Be₂⁷⁺ at a bond length of 2, lowest δg state: a lower bound from the local energy, built term by term

An electron moves around two fixed nuclei on the z axis: A, of charge 4, at z = −1, and B, of charge 4, at z = 1. Its distances are a from A and b from B. E is the lowest level with angular momentum 2 about the z axis. In atomic units, without the constant Coulomb energy between A and B,
  H = −∇²/2 + V, with V = −4/a − 4/b.
A large variational calculation gives E ≈ −2.57163 (computed), and the continuum for this symmetry starts at 0. The task is to prove a lower bound without a basis set.

Use the prolate spheroidal coordinates λ = (a + b)/2 and μ = (a − b)/2, and let p = λ² − μ², so that λ ≥ 1, −1 ≤ μ ≤ 1 and V = −8λ/p. The lowest state is unique and has no nodes beyond those that its symmetry forces, so it is χ times a function of λ and μ that is even in μ, where χ = (x + iy)². As ∇²χ = 0, ∇²(χf) = χΔf, where Δf = ∇²f + 2∇χ·∇f/χ. Then
  |∇λ|² = (λ² − 1)/p, |∇μ|² = (1 − μ²)/p, ∇λ·∇μ = 0, Δλ = 6λ/p, Δμ = −6μ/p.

The local energy of φ = χ exp(−S) is
  W = Hφ/φ = V + ΔS/2 − |∇S|²/2.
For any state ψ of this form, integration by parts gives ⟨ψ|H − W|ψ⟩ = ∫|∇ψ − ψ∇φ/φ|²/2 ≥ 0, so E ≥ inf W (Barta's inequality). Here S must be finite inside the region. It may have cusps, but no kink across a surface, which would add a delta function to W. W is concave in the coefficients of S, so optimizing them is a convex problem with one constraint for each configuration, and only a few constraints are active. Adding a multiple of f to S changes W at the rate Δf/2 − ∇S·∇f. It can raise the best bound by at most its coefficient times the sum of these rates, weighted by the active constraints' Lagrange multipliers. Limits are for ε → 0⁺. Where W diverges, the constraint is that its leading coefficient is not negative, and the rates are those of that coefficient. The rates use the printed coefficients. Multipliers and optimized values are only computed. The multipliers add up to 1, apart from those where W diverges, and negligible ones are left out. “Proved” means that W ≥ the bound, with its denominators cleared, was verified rigorously for all configurations by Bernstein subdivision. Proved bounds are rounded down, and the gaps and their percentages come from the bounds and E as printed.

Start with S = αλ, for which
  W = −α²(λ² − 1)/(2p) + (3α − 8)λ/p.
With α = 2.67, E ≥ −3.57 is proved, which leaves a gap of 1.0 to the computed E.
At the optimum, the active constraints are:
  (1) λ = 3, μ = 1 (on the axis, 2.0 from B): W = −α²/2 + 9α/8 − 3, multiplier 1
  (2) λ = 1 + ε, μ = 1 (at B): εW → 3α/2 − 4, multiplier 1

Each new term comes from a scan of simple ones, with constants sized from the variational wave function. Every candidate in turn is added, with all the coefficients roughly optimized, and one is picked by how much of the gap it closes, with a penalty for a long Δf. The other candidates shown are sampled afterwards, favouring those that gain, but leaving out any that beat it or nearly tie. Pairs of the candidates shown are tried too, though some may be skipped. A pair is kept only if it looks clearly better than those tried that include the term picked and have no tiny coefficient. The search also tries dropping a term that it added earlier, or changing any constant in it. These tries are reported only when they are adopted.

Round 1. About 25 candidates are tried for a term βf, including these:
  f = ln(0.5 + μ²), Δf = (2(1 − 7μ²)/(0.5 + μ²) + 4(μ⁴ − μ²)/(0.5 + μ²)²)/p.
  f = μ²/(0.5 + μ²), Δf = (2(1 − 7μ²)/(0.5 + μ²) + 2(11μ⁴ − 5μ²)/(0.5 + μ²)² + 8(μ⁴ − μ⁶)/(0.5 + μ²)³)/p.
  f = μ², Δf = 2(1 − 7μ²)/p.
  f = λ², Δf = 2(7λ² − 1)/p. It makes ε²W → −2β² at λ = 1/ε + 1, μ = 0, so β = 0.
  f = μ⁶, Δf = 6(5μ⁴ − 11μ⁶)/p.
  f = λ/(5 + λ), Δf = (6λ/(5 + λ) + 2(1 − 4λ²)/(5 + λ)² + 2(λ³ − λ)/(5 + λ)³)/p.
One more from the sample is left out, because its weighted sum of rates is unreliable.
With all the coefficients optimized again:
  f | rates at (1), (2) | weighted sum | best β | bound
  ln(0.5 + μ²) | −0.5, −2 | −2.5 | −0.46 | −2.74
  μ²/(0.5 + μ²) | −0.17, −0.67 | −0.84 | −0.90 | −2.99
  μ² | −0.75, −3 | −3.8 | −0.41 | −2.61
  μ⁶ | −2.3, −9 | −11 | −0.39 | −2.86
  λ/(5 + λ) | −0.13, 0.21 | 0.08 | no gain (meaning under about 1% of what is left to gain)
Keep μ², so that S = αλ + βμ².
With β = −0.4 and α = 2.08, E ≥ −2.606 is proved, which leaves a gap of 0.034.
At the optimum, the active constraint is:
  (1) λ = 1.96, μ = 0.42 (1.5 from B): multiplier 1

Round 2. About 25 candidates are tried for a term γf, including these:
  f = λ². It makes ε²W → −2γ² at λ = 1/ε + 1, μ = 0, so γ = 0.
  f = λ/(2 + λ), Δf = (6λ/(2 + λ) + 2(1 − 4λ²)/(2 + λ)² + 2(λ³ − λ)/(2 + λ)³)/p.
  f = 1/(2 + μ) + 1/(2 − μ), Δf = (6μ/(2 + μ)² + 2(1 − μ²)/(2 + μ)³ − 6μ/(2 − μ)² + 2(1 − μ²)/(2 − μ)³)/p.
  f = μ²/(0.2 + μ²), Δf = (2(1 − 7μ²)/(0.2 + μ²) + 2(11μ⁴ − 5μ²)/(0.2 + μ²)² + 8(μ⁴ − μ⁶)/(0.2 + μ²)³)/p.
  f = ln(λ), Δf = (1/λ² + 5)/p.
  f = μ²/λ, Δf = 2(1/λ − μ²/λ³ − 9μ²/λ)/p.
  f = μ²/(0.5 + μ²).
With all the coefficients optimized again:
  f | rate at (1) | best γ | bound
  λ/(2 + λ) | −0.026 | −1.2 | −2.575
  1/(2 + μ) + 1/(2 − μ) | 0.011 | 0.18 | −2.603
  μ²/(0.2 + μ²) | −0.60 | −0.0025 | −2.604
  ln(λ) | −0.11 | −0.25 | −2.580
  μ²/λ | 0.018 | 0.10 | −2.603
  μ²/(0.5 + μ²) | −0.26 | −0.0090 | −2.604
Keep λ/(2 + λ), so that S = αλ + βμ² + γλ/(2 + λ).
With γ = −1.23, β = −0.397 and α = 2.2218, E ≥ −2.575 is proved, which leaves a gap of 0.0034.
At the optimum, the active constraints are:
  (1) λ = 1.61, μ = 0.42 (1.2 from B): multiplier 0.54
  (2) λ = 2.75, μ = 0.42 (2.3 from B): multiplier 0.46

Round 3. About 20 candidates are tried for a term δf, including these:
  f = ln(0.5 + μ²).
  f = μ²/(0.5 + μ²).
  f = μ²/(1 + λ), Δf = (2(1 − 7μ²)/(1 + λ) − 6λμ²/(1 + λ)² + 2μ²(λ² − 1)/(1 + λ)³)/p.
One more from the sample is left out, because its weighted sum of rates is unreliable.
With all the coefficients optimized again:
  f | rates at (1), (2) | weighted sum | best δ | bound
  ln(0.5 + μ²) | −0.27, −0.087 | −0.19 | −0.015 | −2.5727
  μ²/(0.5 + μ²) | −0.39, −0.13 | −0.27 | −0.0088 | −2.5730
  μ²/(1 + λ) | −0.0112, 0.0124 | −0.00034 | no gain
Keep ln(0.5 + μ²), so that S = αλ + βμ² + γλ/(2 + λ) + δ ln(0.5 + μ²).
With δ = −0.015, γ = −1.23, β = −0.3688 and α = 2.2203, E ≥ −2.57273 is proved, which leaves a gap of 0.0011.
At the optimum, the active constraints are:
  (1) λ = 2.75, μ = 0 (in the midplane): multiplier 0.43
  (2) λ = 1.61, μ = 0.56 (1.1 from B): multiplier 0.34
  (3) λ = 1.6, μ = 0 (in the midplane): multiplier 0.19
  (4) λ = 2.75, μ = 0.56 (2.2 from B): multiplier 0.04
Constraint (1) lies on μ = 0, where
  W = (β + 2δ)/λ² + (3α − 8)/λ + 3γ/(λ(2 + λ)) − γ(λ² − 1)/(λ²(2 + λ)²) − 3γ/(2 + λ)² + γ(λ² − 1)/(λ(2 + λ)³) − (α + γ/(2 + λ) − γλ/(2 + λ)²)²(λ² − 1)/(2λ²).

Round 4. About 19 candidates are tried for a term ηf, including these:
  f = 1/λ, Δf = −2(1/λ³ + 2/λ)/p.
  f = ln(2 + λ² − μ²), Δf = (4(λ² − μ² − λ⁴ + μ⁴)/(2 + λ² − μ²)² − 2(2 − 7λ² − 7μ²)/(2 + λ² − μ²))/p.
  f = μ²/(0.5 + μ²).
  f = λμ², Δf = 2(λ − 4λμ²)/p.
  f = ln(λ² + μ²), Δf = 2(2 + 5λ² + 5μ²)/(λ² + μ²)².
  f = 1/λ², Δf = −6(1/λ⁴ + 1/λ²)/p.
  f = μ⁶.
With all the coefficients optimized again:
  f | rates at (1), (2), (3), (4) | weighted sum | best η | bound
  1/λ | 0.140, −0.103, −0.100, 0.146 | 0.012 | 0.0094 | −2.57261
  ln(2 + λ² − μ²) | −0.49, 0.57, 0.35, −0.51 | 0.029 | no gain
  μ²/(0.5 + μ²) | 0.26, −0.64, 0.78, −0.20 | 0.034 | 0.020 | −2.57210
  λμ² | 0.36, −0.39, 0.63, −0.57 | 0.12 | no gain
  ln(λ² + μ²) | −0.636, 0.435, 0.712, −0.662 | −0.017 | no gain
  1/λ² | 0.12, −0.024, −0.032, 0.12 | 0.042 | 0.0039 | −2.57258
  μ⁶ | 0, 0.24, 0, 0.077 | 0.085 | 0.0058 | −2.57222
Keep μ²/(0.5 + μ²), so that S = αλ + βμ² + γλ/(2 + λ) + δ ln(0.5 + μ²) + ημ²/(0.5 + μ²).
With η = 0.02, δ = −0.046, γ = −1.23, β = −0.3437 and α = 2.21986, E ≥ −2.57212 is proved, which leaves a gap of 0.00049.
At the optimum, the active constraints are:
  (1) λ = 1.62, μ = 0.21 (1.4 from B): multiplier 0.45
  (2) λ = 2.76, μ = 0.65 (2.1 from B): multiplier 0.35
  (3) λ = 2.8, μ = 0.2 (2.6 from B): multiplier 0.1
  (4) λ = 1.61, μ = 0.65 (0.96 from B): multiplier 0.1

Round 5. About 17 candidates are tried for a term ζf, including these:
  f = μ²/λ.
  f = μ²/(0.2 + μ²).
  f = 1/λ.
  f = μ⁶.
One more from the sample is left out, because its weighted sum of rates is unreliable.
With all the coefficients optimized again:
  f | rates at (1), (2), (3), (4) | weighted sum | best ζ | bound
  μ²/λ | 0.18, −0.017, 0.041, −0.50 | 0.029 | no gain
  μ²/(0.2 + μ²) | 0.087, −0.23, 0.063, −0.75 | −0.11 | −0.0015 | −2.57199
  1/λ | −0.082, 0.15, 0.14, −0.11 | 0.019 | 0.0095 | −2.57201
  μ⁶ | 0.010, 0.054, 0.0028, 0.18 | 0.042 | 0.0036 | −2.57195
Keep μ⁶, so that S = αλ + βμ² + γλ/(2 + λ) + δ ln(0.5 + μ²) + ημ²/(0.5 + μ²) + ζμ⁶.
With ζ = 0.0036, η = 0.0125, δ = −0.0334, γ = −1.23, β = −0.354 and α = 2.21975, E ≥ −2.57196 is proved, which leaves a gap of 0.00033.

In all, S = 2.21975λ − 0.354μ² − 1.23λ/(2 + λ) − 0.0334 ln(0.5 + μ²) + 0.0125μ²/(0.5 + μ²) + 0.0036μ⁶
gives E ≥ −2.57196. The gap is 0.033% of the first one, and 0.013% of the binding energy. Optimized, all the terms give −2.57195, and leaving out one that was added earlier would give:
  without μ²: −2.5768
  without λ/(2 + λ): −2.602
  without ln(0.5 + μ²): −2.57242
  without μ²/(0.5 + μ²): −2.57222